Lowest level of a nonomino with repulsive, free and hard walls

· · · A ·
B · C D E
F G H I ·

In the union of these 9 unit squares, a particle has the energy ∫|∇ψ|² + ∮αψ², so that ∂ψ/∂n + αψ = 0 on the boundary. Here α = ∞ (hard, ψ = 0) along the left of C; α = 0 (free, or Neumann) along the bottom of FGHI and the left of A; and α = 3 on every other wall. Bound the lowest eigenvalue λ, in the continuum. Which shared edges matter most to the lower bound?

Bounds are rounded outwards (lower ones down, upper ones up). Gaps and losses come from the printed bounds.

Along a straight run of squares, the energy per unit probability is at least the lowest level of an interval with the same length and end coefficients.

direction | runs | length | α at the ends | level ≥
along x | A | 1 | 0, 3 | 1.421
along x | B | 1 | 3, 3 | 3.906
along x | CDE | 3 | 3, ∞ | 0.893
along x | FGHI | 4 | 3, 3 | 0.455
along y | ADI | 3 | 0, 3 | 0.222
along y | BF, CH | 2 | 0, 3 | 0.455
along y | E | 1 | 3, 3 | 3.906
along y | G | 1 | 0, 3 | 1.421

No square's two runs are cheaper than I's, so slicing gives λ ≥ 0.677.

From above, try a piecewise bilinear ψ with these corner values:

 ·  ·  ·  2  0  ·
 1  0  0  6  4  1
 2  4  0 16  6  0
 3 10 18 20  7  ·

Summed over A to I, ∫|∇ψ|² = (120 + 48 + 976 + 496 + 132 + 220 + 1032 + 1408 + 840)/6 = 2636/3 and ∫ψ² = (384 + 132 + 1552 + 2536 + 336 + 916 + 2784 + 7216 + 5820)/36 = 5419/9. The integral of ψ² is 100 where α = 3. So λ ≤ 10608/5419 ≤ 1.958.

Hersch's method gives each shared edge its own number p, and adds p∫ψ² over that edge to the energy on one side and −p∫ψ² on the other, which changes nothing in total. Each square then separates into intervals with these Robin coefficients at their ends (α at walls), and λ is at least the lowest square's level. The table gives each interval's two coefficients and its ground state, with rounded constants and coordinates measured within the square, and adds up the exact levels, each rounded down.

square | x ends: ground state | y ends: ground state | level ≥
A | (0, 3): cos(1.19x) | (−0.77, 3): sinh(0.214(1−y) + 0.072) | 1.421 − 0.046 = 1.375
B | (3, 3): sin(1.98x + 0.58) | (−1.63, 3): sinh(1.59(1−y) + 0.59) | 3.906 − 2.525 = 1.381
C | (∞, −0.12): sin(1.49x) | (−1.09, 3): sinh(0.921(1−y) + 0.32) | 2.221 − 0.849 = 1.372
D | (0.12, 1.63): cos(1.09x − 0.11) | (−0.32, 0.77): sin(0.420(1−y) + 0.50) | 1.189 + 0.176 = 1.365
E | (−1.63, 3): sinh(1.59(1−x) + 0.59) | (3, 3): sin(1.98y + 0.58) | −2.525 + 3.906 = 1.381
F | (3, −0.59): sin(0.593x + 0.20) | (0, 1.63): cos(1.01y) | 0.351 + 1.028 = 1.379
G | (0.59, −0.41): sinh(0.242x + 0.44) | (0, 3): cos(1.19y) | −0.059 + 1.421 = 1.362
H | (0.41, 0.21): cos(0.762x − 0.49) | (0, 1.09): cos(0.887y) | 0.581 + 0.787 = 1.368
I | (−0.21, 3): sin(1.04(1−x) + 0.33) | (0, 0.32): cos(0.537y) | 1.077 + 0.288 = 1.365

Hence λ ≥ 1.362, set by G. Subdividing tightens this. Each row below uses the optimal p on its grid for the lower bound, and Rayleigh–Ritz with piecewise biquadratic functions for the upper one. Graded parts grow as 1:3:5:… from both ends.

parts per side | numbers p | functions | lower | upper | gap/upper | time
1 | 9 | 52 | 1.368 | 1.575 | 13% | 5 ms
2 equal | 54 | 176 | 1.419 | 1.543 | 8.0% | 10 ms
4 graded | 252 | 640 | 1.461 | 1.516 | 3.6% | 20 ms
8 graded | 1080 | 2432 | 1.482 | 1.506 | 1.6% | 70 ms
16 graded | 4464 | 9472 | 1.4928 | 1.5021 | 0.62% | 0.4 s

The undivided squares give 1.368 with optimal p. Here one edge at a time is held at p = 0, a plain Neumann cut, and the others are re-optimized.

edge | size of its best p | λ ≥ | loss
C–H | 1.09 | 1.099 | 0.269
G–H | 0.41 | 1.174 | 0.194
D–E | 1.63 | 1.195 | 0.173
F–G | 0.60 | 1.258 | 0.110
B–F | 1.63 | 1.281 | 0.087
A–D | 0.77 | 1.296 | 0.072
H–I | 0.21 | 1.318 | 0.050
D–I | 0.33 | 1.338 | 0.030
C–D | 0.13 | 1.364 | 0.004

The largest p, 1.63 at D–E (tied with one other), isn't the most needed: its two squares hold 11% of the best trial state, and those of C–H hold 41%.